Bose–Hubbard model on the face-centred cubic lattice at filling 1

Each site of the infinite face-centred cubic lattice holds any number of bosons, n = b†b. A site has 12 neighbours.
H = −Σ_⟨ij⟩ K_ij + Σ u_i, with K_ij = b_i†b_j + h.c. and u = 30n(n − 1).
Bound e, the lowest energy per site at mean density ⟨n⟩ = 1.

Bounds and percentage ranges are rounded outwards (lower ends down, upper ends up), and the tail's coefficients down. Gaps and other percentages come from the printed numbers.

Anderson's bound writes H as a sum of overlapping cluster Hamiltonians h, each at least its lowest level. A chemical potential handles the density: replacing u by v = u − 4n shifts e by −4. Each h conserves N = Σ n, so small N can be diagonalized (levels at or near the minimum are rounded down, to certified floors). For the tail of large N, h is bounded by a sum of one-site floors, since ±K_ij ≤ n_i + n_j.
A bond has h = −K₁₂ + (1/12)(v₁ + v₂). On |1, 1⟩, |2, 0⟩ (symmetrized) it is [−2/3, −2; −2, 13/3]. For N = 0…2 the lowest levels are 0, −1.333, −1.3683. For whole n the floor is 2.5n² − (23/6)n ≥ 3n − 13/3 on each end, so h ≥ 3N − 26/3, which is at least 0.3333 from N = 3 on. So e ≥ 4 + 6 × (−1.3683) ≥ −4.210.

For the star of bonds around a site, let h be 0.64u − 15.92n at the centre, plus the mean of 0.36u − 5.09n − 6K over its 12 neighbours. For N = 0…16 the lowest levels are 0, −16.111, −16.968, −17.761, −18.492, −19.162, −19.772, −20.32, −20.805, −21.222, −21.564, −21.82, −21.971, −21.9731, −21.446, −20.731, −19.874, and none is below −18.896 from there to N = 25. For whole n the floor is 19.2n² − 41.12n ≥ 2n − 23.92 on the centre and 0.9n² − 1.8242n ≥ 2n − 4.0484 on each of 12 tips, so h ≥ 2N − 72.5008, which is at least −20.5008 from N = 26 on. The stars add up to H with u replaced by u − 21.01n, so e ≥ 21.01 − 21.9731 ≥ −0.964.

Trial states bound e from above. The best Gutzwiller product of one-site states that was found has probabilities P(0), P(1), … ≈ 0.041, 0.919, 0.040, <0.001, … with |⟨b⟩| = 0.47. From its unrounded amplitudes, on-site energy 2.445 and hopping −2.646 give e ≤ −0.201. Products of clusters of 2 sites, holding 1/12 of the bonds, give −0.222. Those of 3 sites, holding 1/6 of the bonds, give −0.245. Those of 4 sites, holding 1/4 of the bonds, give −0.271. A pair gas starts from n = 1 everywhere, with energy 0. Exciting a bond to (|2, 0⟩ + |0, 2⟩)/√2 costs Δ = 60, with matrix element τ = 2. Let ψ be the square root of a distribution that excites disjoint bonds with weight y² each, y = 0.033. As ψ ≥ 0 and no off-diagonal element of H is positive, other hops can be dropped, and a bond that is excited with probability w adds at most w(Δ − 2τ/y). The monomer–dimer recursion gives w ≥ 0.001062. With 6 bonds per site that adds at most −0.390, so e ≤ −0.390.

In the table, a cluster's bonds first have equal weights within a class, each with its share of its ends. Then each u, n and bond gets its own weight. The chemical potential is optimized for every entry. Sectors up to the listed N are certified one by one, on symmetric states, which hold the lowest level by Perron–Frobenius. A 4-clique is four mutually bonded sites, and also counts as two triangles on one bond. Gaps from the reweighted bounds to −0.390 are relative to T = 0.772, the size of the retained hopping energy in the pair gas.
clusters | sites | N ≤ | states in the largest sector | e ≥ (equal) | e ≥ (reweighted) | gap | seconds
bonds | 2 | 24 | 13 | −4.210 | −4.210 | 495% | 0.06
triangles | 3 | 6 | 7 | −2.905 | −2.905 | 326% | 0.03
4-cliques | 4 | 8 | 15 | −2.295 | −2.295 | 247% | 0.03
two triangles on one bond | 4, 4, 4 | 8 | 55 | −2.352 | −2.295 | 247% | 0.3
stars | 13 | 27 | 12972 | −1.055 | −0.964 | 74% | 7

Once averaged over the lattice's symmetries, a state has the same ⟨n⟩, ⟨u⟩ and ⟨K⟩ throughout each class, and reweighting exploits that. The optimum of the equally weighted stars has these uncertified averages:
part | averages | its best share of the class's u or K
α: 1 site of degree 12 | ⟨n⟩ = 1.00, ⟨u⟩ = 2.58 | 0.64
β: 12 sites of degree 1 | ⟨n⟩ = 1.00, ⟨u⟩ = 1.38 | 0.36
12 bonds α–β | ⟨K⟩ = 0.51 | 1.00
After reweighting, ⟨u⟩ = 2.20 on sites and ⟨K⟩ = 0.53 on bonds. Leaving the weights of n or of u unoptimized gives −0.985 or −1.055. With all weights free, also making equivalent sites agree on every P(n) up to n = 4 adds nothing visible. At the reweighted optimum (−0.964) the 13-site cluster has N = 13. Thus −0.964 ≤ e ≤ −0.390, and the Gutzwiller bound is too high by 24% to 99% of T.

With the hopping scaled by s, using reweighted 4-cliques:
s | e ≥ | Gutzwiller e ≤ | its largest |⟨b⟩|
1/4 | −0.111 | 0.000 | 0
1/2 | −0.489 | 0.000 | 0
3/4 | −1.203 | 0.000 | 0
5/4 | −3.760 | −1.241 | 0.67
3/2 | −5.545 | −2.802 | 0.76
2 | −9.807 | −6.762 | 0.85
As e is concave in s, the true hopping energy at s = 1 is at least (−9.807 + 0.39)/1 = −9.417 and at most (−0.39 + 0.111)/0.75 = −0.372.